Is the CCSD density matrix that of any state? PS₂⁻ with P–S1 at 2.9 Å, (10e, 8o)

The model geometry is C2v, with these bond lengths in Å: each P–S 1.99. Angle: S1–P–S2 116°. From there P–S1 is set to 2.9 Å, the pieces moving rigidly. H is the Coulomb Hamiltonian of 10 electrons in the 8 natural orbitals of a ¹A′ CASSCF/cc-pVDZ solution, with 19 inner orbitals (16 a′, 3 a″) kept full. This finite model is defined by its integrals in double precision, and its lower bounds say nothing about the continuum.

Orbitals (Cs labels; main atomic weights):
1 (a′): σ(P–S2); S2 3p 66%, P 3p 30%
2 (a′): σ(P–S2); S2 3p 65%, P 3p 31%
3 (a″): π(P–S2); S2 3p 69%, P 3p 29%
4 (a′): σ(P–S1); S1 3p 66%, P 3p 23%
5 (a″): π(P–S1); S1 3p 71%, P 3p 20%
6 (a″): π*(P–S); P 3p 50%, S1 3p 28%
7 (a′): σ*(P–S1); P 3p 51%, S1 3p 31%
8 (a′): σ*(P–S2); P 3p 45%, S2 3p 34%

The determinant Φ with occupations |22222000⟩ lies at −1135.7316 hartree. E is H's lowest singlet eigenvalue, in millihartree (mEh) from there, and −E will be called the correlation energy. Which positivity conditions do the CCSD moments break, and does that take the CCSD energy below E?

Energy bounds are rounded outwards (lower ones down, upper ones up), and the Hartree–Fock, MP2, CCSD and CCSD(T) energies towards E. The bounds' gaps, and the percentages that follow, come from the printed numbers.

⟨H⟩ is linear in the one- and two-electron density matrices (the moments), so its minimum under conditions that every state obeys is a lower bound, here certified in interval arithmetic. The minimizing moments are called the optimum. With annihilators a, occupations n = a†a and their total N, ⟨B†B⟩ ≥ 0 for any linear combination B of monomials aa (D), a†a† (Q) or a†a (G). For aaa (T1) or a†aa (T2), the three-electron terms cancel in ⟨B†B + BB†⟩ ≥ 0. The moments are spin-invariant, and obey the sum rules ⟨X(N − 10)⟩ = ⟨XS_z⟩ = 0 for X = 1 or a†a.

Full CI (606 ¹A′ functions) gives a state Ψ with the leading weights |22222000⟩ 0.756, |22220200⟩ 0.085, |22211110⟩ 0.058, |22202020⟩ 0.025, |22210210⟩ 0.013, |22022200⟩ 0.0061. Ψ proves E ≤ −141.82 and is numerically exact, so a lower bound's gap to that is its own slack. MP2, CCSD (iterated from the CISD amplitudes) and CCSD(T) are floating-point values for the same H, on the restricted Hartree–Fock solution that Φ relaxes to. Its HOMO–LUMO gap is 0.27 hartree. In mEh from Φ, it lies at −29.89, MP2 at −91.85, CCSD at −128.48 and CCSD(T) at −137.55. Counted from Hartree–Fock, as is usual, the correlation energy would be only 111.93 mEh, and the shares of −E below would be 1.3 times as large.

The CCSD moments are symmetrized matrix elements between its left (Λ) and right states. They obey the sum rules and give its energy, but since the two states differ, squares need not be positive. Like the optima, they are uncertified. In this selection, n with no arrow counts both spins, and S is an orbital's spin.
rounded mean of | Ψ | CCSD | DQG+T1+T2 | DQG
n₁ | 1.971 | 1.981 | 1.969 | 1.961
n₂ | 1.965 | 1.977 | 1.964 | 1.957
n₃ | 1.959 | 1.958 | 1.952 | 1.950
n₄ | 1.861 | 1.810 | 1.777 | 1.793
n₅ | 1.722 | 1.914 | 1.722 | 1.667
n₆ | 0.317 | 0.126 | 0.328 | 0.387
n₇ | 0.171 | 0.204 | 0.253 | 0.243
n₈ | 0.033 | 0.030 | 0.035 | 0.042
a†₆↑a†₆↓a₅↓a₅↑ | −0.260 | −0.105 | −0.224 | −0.286
a†₇↑a†₇↓a₄↓a₄↑ | −0.152 | −0.194 | −0.185 | −0.210
a†₆↑a†₆↓a₃↓a₃↑ | −0.075 | −0.102 | −0.082 | −0.087
S₄·S₇ | −0.050 | −0.062 | −0.057 | −0.060
S₅·S₆ | −0.040 | −0.037 | −0.048 | −0.037

An eigenvalue is the least value of a condition's mean square over B with coefficients of norm 1. For the CCSD moments:
condition | eigenvalue | its operator B
D | −0.0049 | 0.95 a₆↓a₆↑ − 0.17 a₆↓a₅↑ + 0.17 a₆↑a₅↓ + 0.13 a₅↓a₅↑ + 0.10 a₃↓a₃↑ + …
Q | −0.0061 | 0.95 a†₅↑a†₅↓ + 0.18 a†₅↑a†₆↓ − 0.18 a†₅↓a†₆↑ + 0.13 a†₆↑a†₆↓ + …
G | −0.0095 | 0.62 a†₅↑a₆↑ + 0.62 a†₅↓a₆↓ + 0.30 a†₄↑a₇↑ + 0.30 a†₄↓a₇↓ + …
T1 | −0.0063 | 0.95 a₆↓a₆↑a₃↑ − 0.18 a₆↓a₅↑a₃↑ + 0.18 a₆↑a₅↓a₃↑ + 0.13 a₅↓a₅↑a₃↑ + …
T2 | −0.017 | 0.47 a†₅↑a₆↑a₄↑ + 0.40 a†₅↓a₆↓a₄↑ + 0.27 n₅↑a₇↑ + 0.27 n₅↓a₇↑ − 0.26 n₇↑a₄↑ + …

CCSD violates D, for example on orbitals 4 [σ(P–S1)], 5 [π(P–S1)], 6 [π*(P–S)] and 7 [σ*(P–S1)]. Take B₁ = a₇↑a₅↑, B₂ = a₆↑a₄↑ and B₃ = a₇↑a₆↑.
rounded mean of | Ψ | CCSD
B₁†B₁ = n₅↑n₇↑ | 0.0618 | 0.0890
B₂†B₂ = n₄↑n₆↑ | 0.1365 | 0.0493
B₃†B₃ = n₆↑n₇↑ | 0.0249 | 0.0100
B₁†B₂ = a†₅↑a†₇↑a₆↑a₄↑ | 0.0668 | 0.0428
B₁†B₃ = n₇↑a†₅↑a₆↑ | 0.0159 | 0.0156
B₂†B₃ = −n₆↑a†₄↑a₇↑ | 0.0244 | −0.0095
For B = B₁ − B₂ − 2B₃, the last column gives ⟨B†B⟩ = 0.0890 + 0.0493 + 4×0.0100 − 2×0.0428 − 4×0.0156 − 4×0.0095 = −0.0077, against 0.1983 in Ψ.

CCSD violates Q, for example on orbitals 4 [σ(P–S1)], 5 [π(P–S1)], 6 [π*(P–S)] and 7 [σ*(P–S1)]. Take B₁ = a†₄↑a†₆↑, B₂ = a†₅↑a†₇↑ and B₃ = a†₄↑a†₅↑.
rounded mean of | Ψ | CCSD
B₁†B₁ = (1−n₄↑)(1−n₆↑) = 1 − n₄↑ − n₆↑ + n₄↑n₆↑ | 0.0472 | 0.0811
B₂†B₂ = (1−n₅↑)(1−n₇↑) = 1 − n₅↑ − n₇↑ + n₅↑n₇↑ | 0.1154 | 0.0298
B₃†B₃ = (1−n₄↑)(1−n₅↑) = 1 − n₄↑ − n₅↑ + n₄↑n₅↑ | 0.0167 | 0.0079
B₁†B₂ = a₆↑a₄↑a†₅↑a†₇↑ = a†₅↑a†₇↑a₆↑a₄↑ | 0.0668 | 0.0428
B₁†B₃ = −(1 − n₄↑)a†₅↑a₆↑ | −0.0176 | −0.0141
B₂†B₃ = (1 − n₅↑)a†₄↑a₇↑ | −0.0271 | 0.0045
For B = B₁ − 2B₂ + 2B₃, the last column gives ⟨B†B⟩ = 0.0811 + 4×0.0298 + 4×0.0079 − 4×0.0428 − 4×0.0141 − 8×0.0045 = −0.0317, against 0.4548 in Ψ.

CCSD violates G, for example on orbitals 5 [π(P–S1)] and 6 [π*(P–S)]. Take B₁ = a†₆↑a₅↓, B₂ = a†₆↑a₆↓ and B₃ = a†₅↑a₆↓.
rounded mean of | Ψ | CCSD
B₁†B₁ = n₅↓(1−n₆↑) = n₅↓ − n₅↓n₆↑ | 0.8108 | 0.9072
B₂†B₂ = (1−n₆↑)n₆↓ = n₆↓ − n₆↑n₆↓ | 0.0415 | 0.0396
B₃†B₃ = (1−n₅↑)n₆↓ = n₆↓ − n₅↑n₆↓ | 0.1084 | 0.0129
B₁†B₂ = (1 − n₆↑)a†₅↓a₆↓ | −0.0285 | 0.0622
B₁†B₃ = a†₅↓a₆↑a†₅↑a₆↓ = −a†₅↑a†₅↓a₆↓a₆↑ | 0.2597 | 0.1049
B₂†B₃ = −n₆↓a†₅↑a₆↑ | −0.0285 | −0.0041
For B = B₁ − 2B₂ − 6B₃, the last column gives ⟨B†B⟩ = 0.9072 + 4×0.0396 + 36×0.0129 − 4×0.0622 − 12×0.1049 − 24×0.0041 = −0.0760, against 1.1928 in Ψ.

CCSD violates T1, for example on orbitals 3 [π(P–S2)], 5 [π(P–S1)] and 6 [π*(P–S)]. Take B₁ = a₅↓a₅↑a₃↑, B₂ = a₆↓a₅↑a₃↑ and B₃ = a₆↓a₆↑a₃↑ (braces are anticommutators).
rounded mean of | Ψ | CCSD
{B₁†, B₁} = n₃↑n₅↑n₅↓ + (1−n₃↑)(1−n₅↑)(1−n₅↓) = 1 − n₃↑ − n₅↑ − n₅↓ + n₃↑n₅↑ + n₃↑n₅↓ + n₅↑n₅↓ | 0.8083 | 0.9050
{B₂†, B₂} = n₃↑n₅↑n₆↓ + (1−n₃↑)(1−n₅↑)(1−n₆↓) | 0.0391 | 0.0372
{B₃†, B₃} = n₃↑n₆↑n₆↓ + (1−n₃↑)(1−n₆↑)(1−n₆↓) | 0.1064 | 0.0115
{B₁†, B₂} = [n₃↑n₅↑ − (1−n₃↑)(1−n₅↑)]a†₅↓a₆↓ = −(1 − n₃↑ − n₅↑)a†₅↓a₆↓ | −0.0285 | 0.0623
{B₁†, B₃} = [n₃↑ + (1−n₃↑)]a†₅↑a†₅↓a₆↓a₆↑ = a†₅↑a†₅↓a₆↓a₆↑ | −0.2597 | −0.1049
{B₂†, B₃} = [n₃↑n₆↓ − (1−n₃↑)(1−n₆↓)]a†₅↑a₆↑ = −(1 − n₃↑ − n₆↓)a†₅↑a₆↑ | 0.0285 | 0.0039
For B = B₁ − 2B₂ + 6B₃, the last column gives ⟨B†B + BB†⟩ = 0.9050 + 4×0.0372 + 36×0.0115 − 4×0.0623 − 12×0.1049 − 24×0.0039 = −0.1338, against 1.1087 in Ψ.

CCSD violates T2, for example on orbitals 1 [σ(P–S2)], 4 [σ(P–S1)], 5 [π(P–S1)], 6 [π*(P–S)] and 7 [σ*(P–S1)]. Take B₁ = a†₁↓a₇↑a₆↑, B₂ = a†₁↓a₆↑a₄↑ and B₃ = a†₁↓a₇↑a₅↑.
rounded mean of | Ψ | CCSD
{B₁†, B₁} = (1−n₁↓)n₆↑n₇↑ + n₁↓(1−n₆↑)(1−n₇↑) = n₁↓ − n₁↓n₆↑ − n₁↓n₇↑ + n₆↑n₇↑ | 0.7770 | 0.8400
{B₂†, B₂} = (1−n₁↓)n₄↑n₆↑ + n₁↓(1−n₄↑)(1−n₆↑) | 0.0519 | 0.0826
{B₃†, B₃} = (1−n₁↓)n₅↑n₇↑ + n₁↓(1−n₅↑)(1−n₇↑) | 0.1176 | 0.0315
{B₁†, B₂} = −[(1−n₁↓)n₆↑ − n₁↓(1−n₆↑)]a†₇↑a₄↑ = (n₁↓ − n₆↑)a†₇↑a₄↑ | 0.0232 | 0.0888
{B₁†, B₃} = [(1−n₁↓)n₇↑ − n₁↓(1−n₇↑)]a†₆↑a₅↑ = −(n₁↓ − n₇↑)a†₆↑a₅↑ | 0.0148 | −0.0492
{B₂†, B₃} = [(1−n₁↓) + n₁↓]a†₄↑a†₆↑a₇↑a₅↑ = a†₄↑a†₆↑a₇↑a₅↑ | 0.0668 | 0.0428
For B = B₁ − 4B₂ + 7B₃, the last column gives ⟨B†B + BB†⟩ = 0.8400 + 16×0.0826 + 49×0.0315 − 8×0.0888 − 14×0.0492 − 56×0.0428 = −0.0909, against 3.6506 in Ψ.

The lower bounds L are:
conditions | L | gap over −E | seconds
DQ | −548.30 | 287% | 0.2
DQG | −159.35 | 12% | 0.3
DQG+T1 | −156.25 | 10% | 0.8
DQG+T1+T2 | −147.48 | 4.0% | 7.6
Each comes with an identity ⟨H⟩ − L = a sum of squares, which holds for any moments that obey the sum rules. Split by condition, the certificates found give, in mEh:
certificate | moments | D | Q | G | T1 | T2 | rounding | ⟨H⟩ − L
DQ | Ψ | 69.94 | 336.53 | – | – | – | 0.01 | 406.48
DQ | CCSD | 61.11 | 358.71 | – | – | – | 0.00 | 419.82
DQG | Ψ | 0.60 | 3.13 | 13.80 | – | – | 0.00 | 17.53
DQG | CCSD | 0.57 | 5.39 | 24.91 | – | – | 0.00 | 30.87
DQG+T1 | Ψ | 0.00 | 2.03 | 9.85 | 2.54 | – | 0.01 | 14.43
DQG+T1 | CCSD | 0.00 | 4.21 | 19.95 | 3.60 | – | 0.01 | 27.77
DQG+T1+T2 | Ψ | 0.00 | 0.18 | 2.30 | 0.01 | 3.17 | 0.00 | 5.66
DQG+T1+T2 | CCSD | 0.00 | 0.95 | 4.31 | 0.00 | 13.73 | 0.01 | 19.00

CCSD is at least 13.34 mEh above E (about 9.4% of −E), although no state has its moments. CCSD(T) is at least 4.27 mEh above E (about 3.0% of −E). MP2 is at least 49.97 mEh above E (about 35% of −E).